Delsarte–Yudin bounds for 54 pure states on ℂP² with the Coulomb repulsion 1/r

N = 54 pure states of a system with 3 levels act as classical particles. Unit vectors x and y have the distance r = √(1 − |⟨x,y⟩|²). The energy E sums 1/r over all 1431 pairs, and E₀ is its minimum.

Bounds are rounded outwards (lower ones down, upper ones up). Gaps come from the printed bounds, and shares of the gap are rounded so that they add up.

With t = |⟨x,y⟩|², a pair has f(t) = 1/(1 − t)^(1/2). The zonal polynomials of ℂP² are P₁ = (3t − 1)/2, P₂ = (10t² − 8t + 1)/3, P₃ = (35t³ − 45t² + 15t − 1)/4, P₄ = (126t⁴ − 224t³ + 126t² − 24t + 1)/5, P₅ = (462t⁵ − 1050t⁴ + 840t³ − 280t² + 35t − 1)/6, … By the addition theorem, each structure factor S_k = 1 + (1/27) Σ_pairs P_k(t) is a sum of squares. For h = Σ c_k P_k,
E = 1458 c₀ − 27 h(1) + Σ_pairs (f − h) + 27 Σ_(k≥1) c_k S_k,
so E₀ ≥ 1458 c₀ − 27 h(1) if h ≤ f and c₁, c₂, … ≥ 0.

Where should h touch f? The uniform moments are ⟨t^j⟩ = 1/3, 1/6, 1/10, 1/15, 1/21, … If S₁ to S_m vanished, a particle's 53 partners would have Σ t^j = 54⟨t^j⟩ − 1 = 17, 8, 22/5, 13/5, 11/7, … up to j = m. Rule m, the Gauss or Radau quadrature for these sums, puts w partners at each root t of a polynomial. As f's derivatives are nonnegative, its Hermite interpolant there is an h ≤ f. Each has c_k ≥ 0, and proves E₀ ≥ 27 Σ w f. The last column is the rule's own 1 + Σ w P_(m+1)(t), which no real configuration can make negative. All entries are calculated from the unrounded t and w.
m | polynomial | t (w) | f(t) | lower bound | S_(m+1)
1 | 53t − 17 | 0.321 (53) | 1.213 | 1736.3 | −8.5
2 | t(17t − 8) | 0 (16.88), 8/17 (36.13) | 1.000, 1.374 | 1796.1 | −5.6
3 | 25t² − 18t + 2 | 0.137 (31.17), 0.583 (21.83) | 1.077, 1.548 | 1818.51 | −1.8
4 | t(30t² − 25t + 4) | 0 (6.75), 0.216 (28.78), 0.617 (17.47) | 1.000, 1.129, 1.617 | 1822.34 | 0.66
At m = 5, 105t³ − 75t² + 5t + 1 has a root outside (0, 1). Rule 4 has S₆ = 4.3, S₇ = −1.3, S₈ = 0.89, S₉ = 1.1, S₁₀ = 1.5.

For an explicit h of degree 4, round the nodes to 0, 0.2, 0.2, 0.6, 0.6 (doubled where h is tangent). Calculated unrounded and shown to 5 decimals, f's divided differences are
order 0: 1, 1.11803, 1.11803, 1.58114, 1.58114
order 1: 0.59017, 0.69877, 1.15776, 1.97642
order 2: 0.54301, 1.14748, 2.04665
order 3: 1.00745, 2.24794
order 4: 2.06748
h = 1 + 0.59017t + 0.54301t(t − 0.2) + 1.00745t(t − 0.2)² + 2.06748t(t − 0.2)²(t − 0.6)
= 1 + 0.47225t + 0.71892t² − 1.06003t³ + 2.06748t⁴
= 1.30906 + 0.90433 P₁ + 0.60426 P₂ + 0.29891 P₃ + 0.08204 P₄.
Here f − h = t(t − 0.2)²(t − 0.6)² f⁽⁵⁾(ξ)/120 ≥ 0, h(1) = 3.1986 and E₀ ≥ 1822.2.

Rule 4 violates S₇ ≥ 0. Linear programs go further, with h ≤ f proved in interval arithmetic.
degree | k > 4 held at S_k ≈ 0 | nearest shells t (w) with w ≥ 0.01, uncertified | lower bound | next S_k ≤ −0.002 (k ≤ 18) | seconds
7 | 7 | 0.025 (9.32), 0.233 (26.69), 0.621 (16.99) | 1822.542 | S₈ = −0.42 | 0.06
8 | 7, 8 | 0.08 (7.79), 0.246 (24.19), 0.622 (16.77) | 1822.610 | – | 0.07

The best of 1000 numerical descents has, numerically, 12 kinds of site, with t from 0 to 0.701. Its verified energy gives 1822.610 ≤ E₀ ≤ 1823.476. Random positions average 1908.00, so the correlation energy (the amount that the upper bound saves) is 84.52. Relative to the correlation energy, the gap is 103% at degree 1, 32% at 2, 5.9% at 3, 1.3% at 4, 1.1% at 7 and 1.0% at 8.

Of the remaining gap of 0.866, Σ (f − h) supplies 58.6% (all shares are uncertified, and from unrounded values). Here the trial's pairs are assigned to the relaxed optimum's nearest shell in t:
r | partners, relaxed | partners, trial | share of gap
0.615 | 16.8 | 17.04 | 49.1%
0.869 | 24.2 | 20.07 | 8.5%
0.959 | 7.79 | 11.33 | 0.7%
1.000 | 4.25 | 4.56 | 0.3%
The S_k supply 41.4%. Forbidding P_k at degree 8 adds the last column to the relative gap. A 0 means zero within the solvers' tolerance.
k | c_k | relaxed S_k | trial S_k | share of gap | loss
1 | 0.910 | 0 | 2.3×10⁻⁵ | 0.1% | 378%
2 | 0.617 | 0 | 0.00052 | 1.0% | 87%
3 | 0.313 | 0 | 0.0014 | 1.4% | 29%
4 | 0.0906 | 0 | 0.040 | 11.3% | 3.8%
5 | 0 | 0.97 | 1.4 | 0% | 0
6 | 0 | 3.3 | 2.4 | 0% | 0
7 | 0.0125 | 0 | 0.39 | 15.1% | 0.32%
8 | 0.00692 | 0 | 0.58 | 12.5% | 0.080%

No slack term can exceed the gap, so a ground state has every r ≥ 0.27 (by interval bounds on the last f − h; the trial's least is 0.546) and S₁ ≤ 0.866/(27c₁) ≤ 0.036.